Two electrons on a 4-sphere, between two solvable couplings

Two electrons on the surface of a 4-sphere in ℝ⁵ have H = −½(∇₁² + ∇₂²) + V, with V = 4/r along the chord r, for unit radius. For a radius of 4 bohr the energy is E/16 hartree. E is the lowest level of symmetry ¹D°, whose states are functions of r times (x₁y₂ − x₂y₁)(z₁ − z₂) + (x₁z₂ − x₂z₁)(y₁ − y₂).

Bounds are rounded outwards (lower ones down, upper ones up), and λ's fraction of the way between the solvable couplings is rounded down. Relative errors come from the printed numbers.

Write the state as f(r) times the free state with orbital momenta 1 and 2. On f, H = 7 + K + V, and means ⟨…⟩ have the weight r⁷(4 − r²)² on [0, 2]. Here Krᵏ = ¼k(k + 12) rᵏ − k(k + 6) rᵏ⁻². With V = λ/r and ε = E − 7, f = Σcₖrᵏ needs k(k + 6)cₖ = λcₖ₋₁ + [¼(k − 2)(k + 10) − ε]cₖ₋₂, with c₀ = 1.

At λ = 0, f = 1 has ε = 0.

To end at degree 1 the series needs ε = 13/4, and then c₁ = (1/7)λ and c₂ = −13/64 + (1/112)λ². The largest zero of c₂, λ² = 91/4, λ ≈ 4.76970, gives the nodeless ground state f ≈ 1 + 0.6814r.

ε(λ) is concave, being a minimum of linear functions, and λ = 4 lies at least 0.83862 of the way from 0 to 4.76970, so ε ≥ 0.83862 × 13/4 ≥ 2.7255. The two exact states, used as trial states, give the tangents 4 × 0.69264 ≤ 2.7706 and 13/4 − 0.7697 × 0.67120 ≤ 2.7334, whose slopes are their means of 1/r.

At λ = 4 itself, take ε = 2.28, the best from a scan, and stop at degree 1, working with exact coefficients and rounding only for display:
f ≈ 1 + (4/7)r
(K + V − 2.28)f ≈ 0.005714 + 0.5543r.
Both are positive, so Barta gives ε ≥ 2.28.

⟨Krᵏ⟩ = 0 and ⟨r⟩ = 640/429 give ⟨r²⟩ = 16/7. So Barta's unrounded f has ⟨f²⟩ ≈ 3.4513, mean 2.28 + 0.452423 and variance 0.00153. The second level is 7 at λ = 0, and it rises with λ, so Temple subtracts 0.00153/(7 − 2.732423).

Against the estimate ε ≈ 2.73221906 from 14 powers:
method | ε | relative error
chord | ≥ 2.7255 | 0.25%
series of degree 1 | ≥ 2.28 | 17%
Temple | ≥ 2.73206 | 0.0058%
better tangent | ≤ 2.7334 | 0.043%
mean of Barta's f | ≤ 2.73243 | 0.0077%
Hence 9.73206 ≤ E ≤ 9.73243.